Partition function of an Ising spin glass on a small-world ring

Spins σ = ±1 on sites a to l have H = −ΣJσσ′ over 17 bonds.
J = 1: bc, dg
J = −1: ab, bh, cd, de, dh, ef, ej, fg, gh, hl, ij, jk, kl
J = 3: hi
J = −3: al
Bound ln Z at kT = 2.

Bounds are rounded outwards (lower ones down, upper ones up), and the gaps between them come from the printed numbers.

As a trial state, keep only the tree ab, al, cd, dg, dh, ej, fg, hi, hl, ij, kl. Correlations multiply along it, with t₁ = tanh(1/2) = 0.4621 and t₃ = tanh(3/2) = 0.9051, so the other bonds' J⟨σσ⟩ are: bc via alhd, −t₁⁴t₃; bh via al, t₁²t₃; de via hij, t₁³t₃; ef via jihdg, −t₁⁵t₃; gh via d, t₁²; jk via ihl, t₁³t₃. Gibbs–Bogoliubov adds (t₁² + t₁²t₃ + 2t₁³t₃ − t₁⁴t₃ − t₁⁵t₃)/T to 12 ln 2 + 9 ln cosh(1/2) + 2 ln cosh(3/2), so ln Z ≥ 11.372. Retuning the tree's correlations gives 11.527, with hl moving most, to −0.73.

If a random tree contains each bond with probability ρ, then H is the mean of tree models with couplings J/ρ, and convexity bounds ln Z from above. With the two trees
ab, al, bc, cd, de, dg, ej, fg, gh, hi, jk
al, bc, bh, dg, dh, ef, ej, hi, hl, ij, kl
equally likely, ln Z ≤ 12 ln 2 + 6 ln cosh(1) + 2 ln cosh(3/2) + 3 ln cosh(1/2) ≤ 12.992. Weighting all spanning trees by Π|J| makes ρ = |J| times the effective resistance: it runs from 123/271 on dh to about 0.88 on al. The unrounded values give 12.946.

Any n sites can hold Σρ ≤ n − 1, and within that limit the best ρ evens out |J|/ρ. Taking the densest part each time, and then contracting it, gives hi, with Σ|J| = 3 for one tree bond; then al, with Σ|J| = 3 for one tree bond; then the rest, with Σ|J| = 15 for nine tree bonds. So ln Z ≤ 12 ln 2 + 2 ln cosh(3/2) + 9 ln cosh(5/6) ≤ 12.848, whatever the signs.

Splitting Z by the relative signs of some spins merges them into one, which feels the sum of their fields. Each line bounds one branch's ln Z with its own best ρ, after any constant ΣJσσ′/T among the merged spins.
c = h: field −2d − g + 3i − l; 11 ln 2 + 2 ln cosh(3/2) + 2 ln cosh(1) + 3 ln cosh(5/6) + 2 ln cosh(3/4) + ln cosh(1/2) ≤ 11.780
c = −h: field 2b + g − 3i + l; 11 ln 2 + 2 ln cosh(3/2) + 2 ln cosh(1) + 6 ln cosh(3/4) ≤ 11.753
c = h = d: field −e + 3i − l; −1 + 10 ln 2 + 2 ln cosh(3/2) + 4 ln cosh(3/4) + 3 ln cosh(1/2) ≤ 9.0358
c = h = −d: field e − 2g + 3i − l; 1 + 10 ln 2 + 2 ln cosh(3/2) + ln cosh(1) + 3 ln cosh(5/6) + 2 ln cosh(3/4) + ln cosh(1/2) ≤ 11.6524
c = −h = d: field 2b − e + 2g − 3i + l; 10 ln 2 + 2 ln cosh(3/2) + 3 ln cosh(1) + 4 ln cosh(7/8) ≤ 11.3121
c = −h = −d: field 2b + e − 3i + l; 10 ln 2 + 2 ln cosh(3/2) + 2 ln cosh(1) + 3 ln cosh(5/6) + 2 ln cosh(1/2) ≤ 10.6898
The table sums Z over these branches and those of further splits, giving each its own retuned tree for the lower bound. The spins are picked greedily for the upper bound, in an untimed search. Gaps are relative to ln Z − 12 ln 2, which by enumeration is 3.629.
spins merged | ln Z ≥ | ln Z ≤ | gap | time
ch | 11.673 | 12.460 | 22% | 0.1 s
chd | 11.740 | 12.426 | 19% | 0.2 s
chdf | 11.840 | 12.157 | 8.7% | 0.3 s
chdfj | 11.888 | 12.097 | 5.8% | 0.5 s
chdfjk | 11.941 | 11.972 | 0.85% | 0.3 s
chdfjka | 11.946 | 11.947 | 0.028% | 0.2 s

Of one ring of 3 bonds, none is frustrated; of three rings of 4 bonds, bcdh and defg are frustrated. Enumeration gives the levels −17 (×8), −15 (×16), −13 (×42), −11 (×102), … and ln Z = 11.947. Bethe's choice ρ = 1 gives 11.830, which the bounds already show to be too low. At other temperatures, without branching, ln Z is bounded as follows.
T | tree ≥ | exact | reweighted ≤
8 | 8.52 | 8.57 | 8.65
4 | 9.14 | 9.32 | 9.60
1 | 19.16 | 19.42 | 22.02
1/2 | 36.08 | 36.12 | 42.71